Borromean windows of AABC and its parts, in Morse wells

Particles move in the three-dimensional continuum at zero total momentum, with H = Σkᵢpᵢ² + gΣxᵢⱼ v(rᵢⱼ), p = −i∇ and v(r) = 2 exp(−2r) − exp(−r). Here k = ħ²/2m is 1 for A, 1/2 for B and 1/10 for C, and x is 1.3 for AA, 1 for AB, 0.62 for AC and 0.32 for BC. Like particles are bosons. For AAB, AAC, ABC and AABC, numbered as written, bound the critical g above which H has negative spectrum. Which can be bound while none of their parts is?

Bounds are rounded outwards (lower ones down, upper ones up), which can only narrow a proved window. The table's ratios come from the printed bounds, and are also rounded outwards.

Counting nodes at zero energy shows that p² + gv first binds at g₀ ∈ [2.3818, 2.3819]. So a pair binds at g₀(kᵢ + kⱼ)/x, which is in [3.664, 3.665] for AA, [3.572, 3.573] for AB, [4.225, 4.226] for AC and [4.465, 4.467] for BC.
If the kinetic energy T is at least Σaᵢⱼpᵢⱼ², with each pᵢⱼ conjugate to rᵢⱼ, then H ≥ 0 for g ≤ g₀ min(a/x). The naive shares (kᵢ + kⱼ)/(number of bodies − 1) drop each pair's overall motion, and Hall and Post's (kᵢ + kⱼ)(mᵢ + mⱼ)/Σm do not. Better still, take a simplex with squared edges Dᵢⱼ, put (Dⱼₗ − Dᵢₗ)/2Dᵢⱼ of each spectator's pₗ into pᵢⱼ, match T whenever pᵢ = −pⱼ and the rest vanish, and tune D until a is nearly proportional to x. Shares and their equations are exact rationals, used unrounded, and decimals of a/x are rounded down. In the other direction, a trial state has negative energy above g = ⟨T⟩/⟨−Σxv⟩.

AAB. For AA and AB, the naive a/x = (10/13, 3/4) gives 1.786, and Hall and Post's (10/13, 9/8) gives 1.832. Edges D₁₂ = 20 and D₁₃ = 17 give p₁₂ = (p₁ − p₂)/2 and p₁₃ = (p₁ − p₃)/2 − (3/34)p₂. Matching needs
a₁₂ + (200/289) a₁₃ = 2
(1/4) a₁₂ + (338/289) a₁₃ = 3/2
so T = (47/36) p₁₂² + (289/288) (p₁₃² + p₂₃²). Now a/x ≥ (1.004, 1.003), and nothing binds up to 2.388.

AAC. For AA and AC, the naive a/x = (10/13, 0.8870) gives 1.832, and Hall and Post's (10/39, 1.626) gives only 0.610. Edges D₁₂ = 41 and D₁₃ = 31 give p₁₂ = (p₁ − p₂)/2 and p₁₃ = (p₁ − p₃)/2 − (5/31)p₂. Matching needs
a₁₂ + 0.8746 a₁₃ ≈ 2
(1/4) a₁₂ + 1.1147 a₁₃ ≈ 1.1
so T ≈ 1.414 p₁₂² + 0.6696 (p₁₃² + p₂₃²). Now a/x ≥ (1.087, 1.079), and nothing binds up to 2.569.

ABC. For AB, AC and BC, the naive a/x = (3/4, 0.8870, 15/16) gives 1.786, and Hall and Post's (9/26, 1.501, 45/26) gives only 0.824. Edges D₁₂ = 40, D₁₃ = 35 and D₂₃ = 28 give p₁₂ = (p₁ − p₂)/2 − (7/80)p₃, p₁₃ = (p₁ − p₃)/2 − (6/35)p₂ and p₂₃ = (p₂ − p₃)/2 − (5/56)p₁. Matching needs
a₁₂ + 0.4508 a₁₃ + 0.3473 a₂₃ ≈ 1.5
0.3452 a₁₂ + a₁₃ + 0.1687 a₂₃ ≈ 1.1
0.1702 a₁₂ + 0.1080 a₁₃ + a₂₃ ≈ 0.6
so T ≈ 1.079 p₁₂² + 0.6697 p₁₃² + 0.3442 p₂₃². Now a/x ≥ (1.078, 1.080, 1.075), and nothing binds up to 2.560.

AABC. For AA, AB, AC and BC, the naive a/x = (20/39, 1/2, 0.5913, 5/8) gives 1.190, and Hall and Post's (0.2197, 9/28, 1.394, 45/28) gives only 0.523. Edges D₁₂ = 101, D₁₃ = 87, D₁₄ = 74 and D₃₄ = 58 give p₁₂ = (p₁ − p₂)/2, p₁₃ = (p₁ − p₃)/2 − (7/87)p₂ − (8/87)p₄, p₁₄ = (p₁ − p₄)/2 − (27/148)p₂ − (29/148)p₃ and p₃₄ = (p₃ − p₄)/2 − (13/116)(p₁ + p₂). Matching needs
a₁₂ + 0.6739 a₁₃ + 0.9314 a₁₄ ≈ 2
(1/4) a₁₂ + 1.1760 a₁₃ + 0.4845 a₁₄ + 0.3746 a₃₄ ≈ 1.5
(1/4) a₁₂ + 0.3505 a₁₃ + 1.1008 a₁₄ + 0.1505 a₃₄ ≈ 1.1
0.3330 a₁₃ + 0.1849 a₁₄ + a₃₄ ≈ 0.6
so T ≈ 1.024 p₁₂² + 0.7780 (p₁₃² + p₂₃²) + 0.4845 (p₁₄² + p₂₄²) + 0.2513 p₃₄². Now a/x ≥ (0.7880, 0.7780, 0.7813, 0.7854), and nothing binds up to 1.853.

Sums of correlated Gaussians (their number and time in brackets) give upper bounds. The last column is the critical g relative to the g at which one of the cluster's pairs first binds, so it is at most 1.
cluster | critical g ≥ | ≤, small basis | ≤, large basis | ratio
AAB | 2.388 | 2.877 (8, 0.3 s) | 2.854 (32, 2.4 s) | [0.668, 0.799]
AAC | 2.569 | 3.109 (8, 0.2 s) | 3.084 (32, 2.6 s) | [0.700, 0.842]
ABC | 2.560 | 3.108 (8, 0.1 s) | 3.067 (32, 1.1 s) | [0.716, 0.859]
AABC | 1.853 | 2.380 (10, 0.5 s) | 2.359 (48, 11 s) | [0.518, 0.661]
AAB is bound with no bound part for 2.854 < g ≤ 3.572. AAC is bound with no bound part for 3.084 < g ≤ 3.664. ABC is bound with no bound part for 3.067 < g ≤ 3.572. AABC is bound with no bound part for 2.359 < g ≤ 2.388.